Bounds on the magnetization curve of the spin-1/2 Heisenberg antiferromagnet on a modulated diamond lattice, J = (1, 2/3, 1, 1/4)

Spins 1/2 sit on an infinite diamond lattice with a periodic pattern of couplings. Its 3D cell has four sites (A1 to A4), and A2(0,0,−1) is A2 shifted by (0,0,−1) cells. Each cell's eight bonds form four symmetry classes:
class 1, J₁ = 1: A1–A2(0,0,−1), A3–A4 (making dimers)
class 2, J₂ = 2/3: A1–A4(1,−1,0), A2–A3(1,0,0) (making dimers)
class 3, J₃ = 1: A1–A4(0,−1,0), A2–A3 (making dimers)
class 4, J₄ = 1/4: A1–A2, A3–A4(0,0,1) (making dimers)
H = Σ J Sᵢ·Sⱼ − h Σ Sᶻᵢ counts each bond once, with ħ = 1. Bound the ground-state energy per site e at every h ≥ 0, and the field h* at which all spins become polarized.

Decimal bounds and ranges are rounded outwards (lower ends down, upper ends up). Gaps come from the rounded bounds.

Let c₁, c₂, c₃, c₄ be the mean of ⟨S·S⟩ over each class, and m that of ⟨Sᶻ⟩. Then e = (1/2)c₁ + (1/3)c₂ + (1/2)c₃ + (1/8)c₄ − hm. A piece with total spin T has Tᶻ ≤ T, so any rising line under its levels, plotted against T, is an operator inequality in Tᶻ. Averaged over the piece's symmetry copies, it holds for these means in any state. S₁, S₂, … are a piece's spins as listed, and a sum of spins shares its letter with its quantum number.

The bond A1–A2(0,0,−1) has levels −3/4, 1/4 at T = 0, 1, so c₁ ≥ max[−3/4, 2m − 3/4].
The bond A1–A4(1,−1,0) likewise gives c₂ ≥ max[−3/4, 2m − 3/4].
The bond A1–A4(0,−1,0) likewise gives c₃ ≥ max[−3/4, 2m − 3/4].
The bond A1–A2 likewise gives c₄ ≥ max[−3/4, 2m − 3/4].
(a) On the three-arm star {A1, A2(0,0,−1), A4(0,−1,0), A4(1,−1,0)}, K = S₂+S₃+S₄ and T = S₁+K give S₁·K = (1/2)T(T+1) − (1/2)K(K+1) − 3/8. Its lowest level for each T is −3/4, −5/4, 3/4 at T = 0, 1, 2, and Tᶻ averages to 4m. So
  c₁ + c₂ + c₃ ≥ max[−5/4, 8m − 13/4].
(b) On the four-arm star {A1, A2, A2(0,0,−1), A4(0,−1,0), A4(1,−1,0)}, K = S₂+S₃+S₄+S₅ and T = S₁+K give S₁·K = (1/2)T(T+1) − (1/2)K(K+1) − 3/8. Its lowest level for each T is −1, −3/2, 1 at T = 1/2, 3/2, 5/2, and Tᶻ averages to 5m. So
  c₁ + c₂ + c₃ + c₄ ≥ max[−3/2, (25/2)m − 21/4].
(c) On the two-arm star {A1, A2(0,0,−1), A4(0,−1,0)}, K = S₂+S₃ and T = S₁+K give S₁·K = (1/2)T(T+1) − (1/2)K(K+1) − 3/8. Its lowest level for each T is −1, 1/2 at T = 1/2, 3/2, and Tᶻ averages to 3m. So
  c₁ + c₃ ≥ max[−1, (9/2)m − 7/4].

Minimizing e under these, with c₁ ≤ 1/4, c₂ ≤ 1/4, c₃ ≤ 1/4, c₄ ≤ 1/4 and |m| ≤ 1/2, gives a broken line:
h | optimal c₁, c₂, c₃, c₄ | optimal m | e ≥
0 to 2/3 | −1/2, −1/4, −1/2, −1/4 | 1/8 | −59/96 − (1/8)h
2/3 to 23/12 | −5/12, −5/12, −5/12, −1/4 | 1/6 | −169/288 − (1/6)h
23/12 to 35/12 | −3/8, −3/8, −3/8, −3/8 | 3/16 | −35/64 − (3/16)h
above 35/12 | 1/4, 1/4, 1/4, 1/4 | 1/2 | 35/96 − (1/2)h
As e is concave in h, and its slope is at least −1/2, only the corners need proof, each by a positive combination of the inequalities:
  h = 0: e = (5/24)(c₁ + c₂ + c₃) + (1/8)(c₁ + c₂ + c₃ + c₄) + (1/6)(c₁ + c₃) ≥ −25/96 − 3/16 − 1/6 = −59/96
  h = 2/3: e = (1/6)(c₁ − 2m) + (1/6)(c₃ − 2m) + (5/24)(c₁ + c₂ + c₃) + (1/8)(c₁ + c₂ + c₃ + c₄) ≥ −1/8 − 1/8 − 25/96 − 3/16 = −67/96
  h = 23/12: e = (3/8)(c₁ − 2m) + (5/24)(c₂ − 2m) + (3/8)(c₃ − 2m) + (1/8)(c₁ + c₂ + c₃ + c₄) ≥ −9/32 − 5/32 − 9/32 − 3/16 = −29/32
  h = 35/12: e = (1/2)(c₁ − 2m) + (1/3)(c₂ − 2m) + (1/2)(c₃ − 2m) + (1/8)(c₄ − 2m) ≥ −3/8 − 1/4 − 3/8 − 3/32 = −35/32

Trial states give upper bounds. In the cone state the spins have azimuth 0° at A1, 180° at A2, 0° at A3, 180° at A4 in every cell, and one polar angle θ. So e ≤ −(35/96) sin²θ + (35/96) cos²θ − (1/2)h cos θ, which is least at cos θ = (12/35)h, up to 1.
State 1 has each class-1 bond at its lowest level with T = Tᶻ = 0: c₁ = −3/4, c₂ = 0, c₃ = 0, c₄ = 0 and m = 0, so e ≤ −3/8.
State 2 has all spins up: c₁ = 1/4, c₂ = 1/4, c₃ = 1/4, c₄ = 1/4 and m = 1/2, so e ≤ 35/96 − (1/2)h.

The pieces are added one at a time below. Gaps are relative to 0.375, the size of the trial energy at h = 0. The last column is what the inequalities allow once e is at most the trial energy, before that is rounded.
h | e ≥ from bonds | with (a) | with (b) | with (c) | e ≤ | gap | m over its saturated value
0 | −1.094 | −0.761 | −0.698 | −0.615 | −0.375 (state 1) | 64% | ≤ 0.50
0.5 | −1.094 | −0.761 | −0.698 | −0.678 | −0.386 (cone) | 78% | ≤ 0.59
1 | −1.094 | −0.775 | −0.754 | −0.754 | −0.450 (cone) | 81% | ≤ 0.68
1.5 | −1.094 | −0.858 | −0.837 | −0.837 | −0.557 (cone) | 75% | ≤ 0.76
2 | −1.094 | −0.941 | −0.922 | −0.922 | −0.707 (cone) | 57% | 0.09 to 0.85
2.5 | −1.094 | −1.025 | −1.016 | −1.016 | −0.900 (cone) | 31% | 0.22 to 0.93

Above h = 35/12 the lower bound equals the polarized state's energy, so h* ≤ 35/12 < 2.917. The cone is lower than that state up to h = 35/12. So h* = 35/12 exactly.